The Jordan–Wigner solution of a cluster–Ising model in a field on an open chain of four sites

Each site has a spin ½ with Pauli matrices X, Y, Z, and a string is a product of these. Enclose the lowest eigenvalue E₀ of
  (a) H = −X₁Z₂X₃ − X₂Z₃X₄ + 2X₁X₂ − X₂X₃ + 2X₃X₄ − 2Z₁ − 2Z₂ − 2Z₃ − 2Z₄
  (b) H = X₁Z₂X₃ + X₂Z₃X₄ + 2X₁X₂ + X₂X₃ + 2X₃X₄ − Z₁ − Z₂ − Z₃ − Z₄
  (c) H = −X₁Z₂X₃ − X₂Z₃X₄ − 2X₁X₂ + 2X₂X₃ − 2X₃X₄ − 3Z₁ − Z₂ − Z₃ − 3Z₄

Bounds, including intermediate ones, are rounded outwards (lower ones down, upper ones up). Percentages come from the rounded numbers as printed.

(a) Let aⱼ = Z₁⋯Zⱼ₋₁Xⱼ and bⱼ = Z₁⋯Zⱼ₋₁Yⱼ, which all anticommute and square to 1. Then X₁Z₂X₃ = ia₃b₁, X₂Z₃X₄ = ia₄b₂, X₁X₂ = ia₂b₁, X₂X₃ = ia₃b₂, X₃X₄ = ia₄b₃, Z₁ = −ia₁b₁, Z₂ = −ia₂b₂, Z₃ = −ia₃b₃, Z₄ = −ia₄b₄. So H = Σ Mⱼₖ iaⱼbₖ. Rotating the a's and the b's separately makes M diagonal, so the levels are Σ ±ε over its singular values ε.

Here M = [[2, 0, 0, 0], [2, 2, 0, 0], [−1, −1, 2, 0], [0, −1, 2, 2]] and MMᵀ = [[4, 4, −2, 0], [4, 8, −4, −2], [−2, −4, 6, 5], [0, −2, 5, 9]], with characteristic polynomial x⁴ − 27x³ + 201x² − 416x + 256 = (x − 16)(x³ − 11x² + 25x − 16). Its roots x = ε² give
  ε² = 16, so ε = 4
  1.11 < ε < 1.12, where x³ − 11x² + 25x − 16 goes from about −0.026 to 0.025
  1.25 < ε < 1.26, where it goes from about 0.022 to −0.034
  2.86 < ε < 2.87, where it goes from about −0.21 to 2.5
The lowest level is at least −1.12 − 1.26 − 2.87 − 4 = −9.25 and at most −9.220.

So −9.250 ≤ E₀ ≤ −9.220, and the gap 2ε to the next level is at least 2.22. The term-by-term bound, −15, is 62% deeper than this lower bound.

(b) Here M = [[1, 0, 0, 0], [2, 1, 0, 0], [1, 1, 1, 0], [0, 1, 2, 1]] and MMᵀ = [[1, 2, 1, 0], [2, 5, 3, 1], [1, 3, 3, 3], [0, 1, 3, 6]], with characteristic polynomial x⁴ − 15x³ + 53x² − 15x + 1. Its roots x = ε² give
  0.32 < ε < 0.33, where it goes from about 0.0037 to −0.024
  0.44 < ε < 0.45, where it goes from about −0.025 to 0.013
  2.23 < ε < 2.24, where it goes from about 4.0 to −0.94
  3.11 < ε < 3.12, where it goes from about −6.7 to 20
The lowest level is at least −0.33 − 0.45 − 2.24 − 3.12 = −6.14 and at most −6.100.

So −6.140 ≤ E₀ ≤ −6.100, and the gap 2ε to the next level is at least 0.64. The term-by-term bound, −11, is 79% deeper than this lower bound.

(c) Here M = [[3, 0, 0, 0], [−2, 1, 0, 0], [−1, 2, 1, 0], [0, −1, −2, 3]] and MMᵀ = [[9, −6, −3, 0], [−6, 5, 4, −1], [−3, 4, 6, −4], [0, −1, −4, 14]], with characteristic polynomial x⁴ − 34x³ + 331x² − 754x + 81. Its roots x = ε² give
  0.33 < ε < 0.34, where it goes from about 2.8 to −1.8
  1.75 < ε < 1.76, where it goes from about −12 to 2.9
  3.62 < ε < 3.63, where it goes from about 19 to −24
  4.2 < ε < 4.21, where it goes from about −23 to 76
The lowest level is at least −0.34 − 1.76 − 3.63 − 4.21 = −9.94 and at most −9.900.

So −9.940 ≤ E₀ ≤ −9.900, and the gap 2ε to the next level is at least 0.66. The term-by-term bound, −16, is 61% deeper than this lower bound.